Two-orbital bosons with pair exchange on the two-leg ladder at filling 1/2

Each site of the infinite two-leg ladder holds any number of bosons a and b, with n = n_a + n_b. A site has 2 leg bonds and 1 rung bond.
H = −Σ_leg K_ij − ¼ Σ_rung K_ij + Σ u_i, with K_ij = a_i†a_j + b_i†b_j + h.c. and u = 3n(n − 1) − (a†² + b†²)(a² + b²).
Bound e, the lowest energy per site at mean density ⟨n⟩ = 1/2.

Bounds and percentage ranges are rounded outwards (lower ends down, upper ends up). Gaps and other percentages come from the printed numbers.

Anderson's bound writes H as a sum of overlapping cluster Hamiltonians h, each at least its lowest level. A chemical potential handles the density: replacing u by v = u + 1.4n shifts e by 0.7. Each h conserves N = Σ n, so small N can be diagonalized (levels at or near the minimum are rounded down, to certified floors). For the tail of large N, h is bounded by a sum of one-site floors, since ±K_ij ≤ n_i + n_j, and (a†² + b†²)(a² + b²) ≤ n² gives u ≥ −3n + 2n².
A leg bond has h = −K₁₂ + (4/9)(v₁ + v₂). On |b, b⟩, |a, b⟩, |a, a⟩, |b², 0⟩, |ab, 0⟩, |a², 0⟩ (symmetrized) it is [56/45, 0, 0, −2, 0, 0; 0, 56/45, 0, 0, −2, 0; 0, 0, 56/45, 0, 0, −2; −2, 0, 0, 136/45, 0, −8/9; 0, −2, 0, 0, 176/45, 0; 0, 0, −2, −8/9, 0, 136/45]. For N = 0…3 the lowest levels are 0, −0.3778, −0.36, 0.654. For whole n the floor is (8/9)n² − (77/45)n ≥ n − 28/15 on each end, so h ≥ N − 56/15, which is at least 0.2666 from N = 4 on.
A rung bond has 1/4 times the h of a leg bond.
So e ≥ −0.7 − 0.3778 + 1/2 × (−0.0945) ≥ −1.126.

For the star of bonds around a site, let h be 0.59u + 0.87n at the centre, plus the mean of 0.4u + 0.81n − K over its 2 leg neighbours, plus 0.01u + 0.12n − 0.125K for its rung neighbour. For N = 0…4 the lowest levels are 0, −0.1291, −0.128, −0.037, 0.073, and none is below 0.239 from there to N = 12. For whole n the floor is 1.18n² − 2.025n ≥ 0.3n − 1.145 on the centre, 0.4n² − 0.695n ≥ 0.3n − 0.595 on each of 2 tips and 0.02n² − 0.035n ≥ 0.3n − 1.4 on one tip, so h ≥ 0.3N − 3.735, which is at least 0.165 from N = 13 on. The stars add up to H with u replaced by u + 1.8n, so e ≥ −0.9 − 0.1291 ≥ −1.030.

Trial states bound e from above. The best Gutzwiller product of one-site states that was found has probabilities P(0), P(1), … ≈ 0.548, 0.405, 0.046, 0.001, <0.001, … with a condensate amplitude of 0.67. From its unrounded amplitudes, on-site energy 0.15 and hopping −1.009 give e ≤ −0.859. Products of clusters of 2 sites, holding 1/2 of the leg bonds, give −0.877. Matrix-product states of bond dimension 2, 4, 8 and 12 give −0.884, −0.907, −0.917 and −0.920.

In the table, a cluster's bonds first have equal weights within a class, each with its share of its ends. Then each u, n and bond gets its own weight. The chemical potential is optimized for every entry. Sectors up to the listed N (lower for a row's smaller clusters) are certified one by one, on symmetric states, which hold the lowest level by Perron–Frobenius. Gaps from the reweighted bounds to −0.920 are relative to T = 1.03, the size of the hopping energy in the matrix-product state.
clusters | sites | N ≤ | states in the largest sector | e ≥ (equal) | e ≥ (reweighted) | gap | seconds
bonds | 2, 2 | 18 | 670 | −1.126 | −1.126 | 20% | 1
pairs of adjacent bonds of one class + rung bonds | 3, 2 | 7 | 416 | −1.046 | −1.039 | 12% | 0.3
stars | 4 | 10 | 10256 | −1.029 | −1.028 | 10% | 2
4-rings | 4 | 8 | 1635 | −1.057 | −1.057 | 13% | 0.1

Once averaged over the lattice's symmetries, a state has the same ⟨n⟩, ⟨u⟩ and ⟨K⟩ throughout each class, and reweighting exploits that. The optimum of the equally weighted stars has these uncertified averages:
part | averages | its best share of the class's u or K
α: 1 site of degree 3 | ⟨n⟩ = 0.50, ⟨u⟩ = 0.080 | 0.59
β: 2 sites of degree 1 | ⟨n⟩ = 0.50, ⟨u⟩ = 0.070 | 0.40
γ: 1 site of degree 1 | ⟨n⟩ = 0.50, ⟨u⟩ = 0.049 | 0.01
2 leg bonds α–β | ⟨K⟩ = 0.98 | 1.00
1 rung bond α–γ | ⟨K⟩ = 0.95 | 1.00
After reweighting, ⟨u⟩ = 0.065 to 0.075 on sites, ⟨K⟩ = 0.98 on leg bonds and ⟨K⟩ = 0.96 on rung bonds. Leaving the weights of n or of u unoptimized gives −1.028 or −1.029. With all weights free, also making equivalent sites agree on every P(n) up to n = 4 adds nothing visible. Thus −1.028 ≤ e ≤ −0.920, and the Gutzwiller bound is too high by 5.9% to 17% of T.

With the hopping scaled by s, using reweighted stars:
s | e ≥ | Gutzwiller e ≤
1/4 | −0.226 | −0.167
1/2 | −0.485 | −0.377
3/4 | −0.754 | −0.611
5/4 | −1.305 | −1.114
3/2 | −1.583 | −1.375
2 | −2.141 | −1.908
As e is concave in s, the true hopping energy at s = 1 is at least (−2.141 + 0.92)/1 = −1.221 and at most (−0.92 + 0.226)/0.75 < −0.925.